Bounds on the magnetization of the Hubbard model on the chain at n = 1

Spin-½ electrons move on an infinite one-dimensional lattice. The bonds are j–(j+1). Each site has two bonds.

  H = −Σ_bonds t T_ij + Σ_sites (U/2) q_i²,

with T_ij = Σ_σ (c†_iσ c_jσ + h.c.) and q_i = n_i − 1. Here t = 1 and U = 5. There is n = 1 electron per site. Let m be twice the total Sᶻ per site, and e(m) the lowest energy per site at that m. How large can m be in a ground state, with and without a field term −b m?

Bounds are rounded outwards (lower ones down, upper ones up), the lines' intercepts down and trial values Φ up; a tiny safety margin can shift even round values. Percentages come from the printed numbers, and the percentage of saturation is rounded up.

Lower bounds come from Anderson's argument. In a symmetry-averaged state equivalent terms have equal means, so one cell of H − 2bSᶻ has the same mean as any cluster operator h with the same total coefficient for each type of term. That mean is at least the lowest level of h over all particle numbers. The coefficients are optimized on the sites 0 1 2 3, and then on 0 1 2 3 4 5 6, there with T_ij and S_i·S_j allowed on further pairs (S_i the spin at i), in 2 s a point. Upper bounds are from matrix-product states of bond dimension up to 56. The gap between the two is given relative to the energy 0.4864 that the lowest trial state gains over uncorrelated sites, filled at random so as to minimize just the on-site terms. These have energy 0.

At m = 1/5, with sites numbered from 1 as listed, the coefficients on four sites, at b = 0.37, round to
  h = −0.52(T_12 + T_34)/2 − 0.48 T_23 + 0.12(q_1² + q_4²)/2 + 2.38(q_2² + q_3²)/2 − 0.2(Sᶻ_1 + Sᶻ_4)/2 − 0.54(Sᶻ_2 + Sᶻ_3)/2.
With 0, 1, 2, … electrons the lowest levels are about 2.50, 0.66, −0.34, −0.545, −0.593, −0.545, −0.34, 0.66, 2.50. The proved minimum gives e ≥ −0.5929 + 0.37 × 0.2 = −0.5189. A separate certificate, not shown, has less rounded coefficients, and its own minimum over all particle numbers gives −0.5185.

At m = 2/3, the coefficients on four sites, at b = 0.76, round to
  h = −0.5(T_12 + T_34)/2 − 0.5 T_23 + 0.12(q_1² + q_4²)/2 + 2.38(q_2² + q_3²)/2 − 0.38(Sᶻ_1 + Sᶻ_4)/2 − 1.14(Sᶻ_2 + Sᶻ_3)/2.
The levels are about 2.50, 0.49, −0.55, −0.68, −0.760, −0.68, −0.55, 0.49, 2.50. The proved minimum gives e ≥ −0.7601 + 0.76 × 2/3 ≥ −0.2535. A separate certificate with less rounded coefficients gives −0.2524.

The table's other lower bounds, including all those on 7 sites, come from separate certificates that are not shown. Unless stated otherwise, what follows uses the better lower bound in each row. Full polarization is m = 1. Each certificate holds at every m, as a line of slope b below e(m).
m | lower bound, 4 sites | lower bound, 7 sites | upper bound | gap | the better bound's line
0 | −0.5743 | −0.5006 | −0.4864 | 2.9% | −0.5006
1/5 | −0.5185 | −0.4727 | −0.4579 | 3.0% | −0.5367 + 0.32m
1/3 | −0.4628 | −0.4223 | −0.4112 | 2.3% | −0.5647 + 0.427m
1/2 | −0.3785 | −0.3371 | −0.3289 | 1.7% | −0.6361 + 0.598m
3/5 | −0.3029 | −0.2755 | −0.2700 | 1.1% | −0.6547 + 0.632m
2/3 | −0.2524 | −0.2328 | −0.2279 | 1.0% | −0.6648 + 0.648m
The fully polarized state is a single product state, with e(1) = 0 exactly.

Without a field, no line may lie above a trial energy at the ground state's m. Here the state with m = 0 reaches −0.4864, so m ≤ (−0.4864 + 0.5367)/0.32 ≤ 0.16. That is 16% of saturation at most. The lattice is bipartite with equal sublattices and half filled, so by Lieb's theorem finite periodic samples of even length have singlet ground states. By convexity and spin reversal e(0) is the minimum, so full polarization costs at least 0.0000 + 0.4864 = 0.4864 and at most 0.0000 + 0.5006 = 0.5006 per site. To beat the state with m = 2/3, saturation needs b ≥ (0.0000 + 0.2279)/(1/3) ≥ 0.683.

In a field, m minimizes e − bm. A line a + sm and a trial value Φ of e − bm then require a + (s − b)m ≤ Φ.
  At b = 0.1 the state with m = 0 reaches −0.4864, so m ≤ (−0.4864 + 0.5367)/(0.32 − 0.1) ≤ 0.23.
  At b = 0.3 the state with m = 1/5 reaches −0.5179, so m ≥ (−0.5179 + 0.5006)/(0 − 0.3) ≥ 0.05 and m ≤ (−0.5179 + 0.5647)/(0.427 − 0.3) ≤ 0.37.
  At b = 0.4 the state with m = 1/3 reaches −0.5445, so m ≥ (−0.5445 + 0.5006)/(0 − 0.4) ≥ 0.10 and m ≤ (−0.5445 + 0.6361)/(0.598 − 0.4) ≤ 0.47.
  At b = 0.5 the state with m = 1/2 reaches −0.5789, so m ≥ (−0.5789 + 0.5367)/(0.32 − 0.5) ≥ 0.23 and m ≤ (−0.5789 + 0.6547)/(0.632 − 0.5) ≤ 0.58.

Convexity also brackets the field that holds a given m between chords:
  m = 1/5: b ≥ (−0.4727 + 0.4864)/0.2 ≥ 0.06 and b ≤ (−0.4112 + 0.4727)/(2/15) ≤ 0.47
  m = 1/3: b ≥ (−0.4223 + 0.4579)/(2/15) ≥ 0.26 and b ≤ (−0.3289 + 0.4223)/(1/6) ≤ 0.57
  m = 1/2: b ≥ (−0.3371 + 0.4112)/(1/6) ≥ 0.44 and b ≤ (−0.2279 + 0.3371)/(1/6) ≤ 0.66
  m = 3/5: b ≥ (−0.2755 + 0.3289)/0.1 ≥ 0.53 and b ≤ (0.0000 + 0.2755)/0.4 ≤ 0.69
  m = 2/3: b ≥ (−0.2328 + 0.3289)/(1/6) ≥ 0.57 and b ≤ (0.0000 + 0.2328)/(1/3) ≤ 0.70